The transverse-field Ising model on a sawtooth ring of 8 triangles, at Γ = 1

With Pauli matrices on 16 sites, H = C − Γ Σ Xᵢ and C = Σ J ZᵢZⱼ over 24 bonds:
J = −1 on the path 1–2–…–16, 1–3, 1–15, 1–16, 3–5, 5–7, 7–9, 9–11, 11–13, 13–15
Bound the lowest energy E₀.

Bounds are rounded outwards (lower ones down, upper ones up), and the values g(b) are rounded down before they are summed. Errors come from the printed bounds.

C is least, −24, in 2 configurations, such as all up. So −24 − 16×1 = −40 ≤ E₀ ≤ −24. Give each site half of its bonds' energy, of size at most ½Σ|J|. Xᵢ anticommutes with that, so E₀ ≥ −8×√(1² + 1²) − 8×√(1² + 2²) ≥ −29.203.

No off-diagonal element is positive, so E₀ ≥ min Hψ/ψ over configurations, for any ψ > 0 (Barta). Take ψ = r^(C/2) with r = 0.636. If flipping site i raises C by 2bᵢ, then Hψ/ψ = Σ g(bᵢ) with g(b) = −b/2 − 0.636ᵇ, which is at least −2.164 at b = 4, −1.405 at 2, −1 at 0, −1.473 at −2, −4.112 at −4. The worst configuration at each value of C:
C | configurations | down spins of the worst | Hψ/ψ
−24 | 2 | {} | 8g(4) + 8g(2) ≥ −28.552
−20 | 16 | {2} | 6g(4) + 9g(2) + g(−2) ≥ −27.102
−16 | 280 | {1} | 5g(4) + 8g(2) + 2g(0) + g(−4) ≥ −28.172
−12 | 1456 | {1,4} | 4g(4) + 7g(2) + 3g(0) + g(−2) + g(−4) ≥ −27.076
−8 | 5740 | {1,5} | 3g(4) + 6g(2) + 5g(0) + 2g(−4) ≥ −28.146
−4 | 13,552 | {1,4,7} | 2g(4) + 5g(2) + 6g(0) + g(−2) + 2g(−4) ≥ −27.05
0 | 20,440 | {1,5,9} | g(4) + 4g(2) + 8g(0) + 3g(−4) ≥ −28.12
4 | 17,488 | {1,4,7,11} | 3g(2) + 9g(0) + g(−2) + 3g(−4) ≥ −27.024
8 | 6562 | {1,5,9,13} | 12g(0) + 4g(−4) ≥ −28.448
So Barta's bound is E₀ ≥ −28.552.

The eigenvector certifies −26.97245 ≤ E₀ ≤ −26.97244. It has mean X ≈ 0.37, and weight ≈ 0.54 on the 2 minima of C. Optimized Barta and Rayleigh bounds, with sizes counted after symmetry, and errors from that upper end relative to the 2.97244 that it gains below −24:
  log ψ ∝ C (1 parameter): −28.535 (53%) and −26.040 (31%)
  a weight per bond (2 parameters): −27.912 (32%) and −26.191 (26%)
  + ZᵢZⱼ at distance 2 (5 parameters, 0.1 s): −27.395 (14%) and −26.759 (7.2%)
  + all ZᵢZⱼ (12 parameters, 0.2 s): −27.240 (9.0%) and −26.896 (2.6%)
  + any function of each bᵢ (14 parameters, 0.5 s): −27.050 (2.6%) and −26.938 (1.2%)
Minimizing ⟨H⟩ subject only to ⟨O†O⟩ ≥ 0 needs no enumeration. It gives −27.353 (13%; 38 moments) with O spanned by 1 and single Paulis, −27.353 (13%; 79 moments) with bond ZZ too and −26.993 (0.69%; 506 moments, 1 s) with all bond strings.

The two simple lower bounds at other fields, each retuned:
Γ | anticommutation ≥ | r | Barta ≥ | E₀ ≤
0.25 | −24.38 | 0.43 | −24.44 | −24.18
3 | −54.15 | 0.8363 | −52.54 | −50.41
10 | −161.99 | 0.9496 | −161.20 | −160.63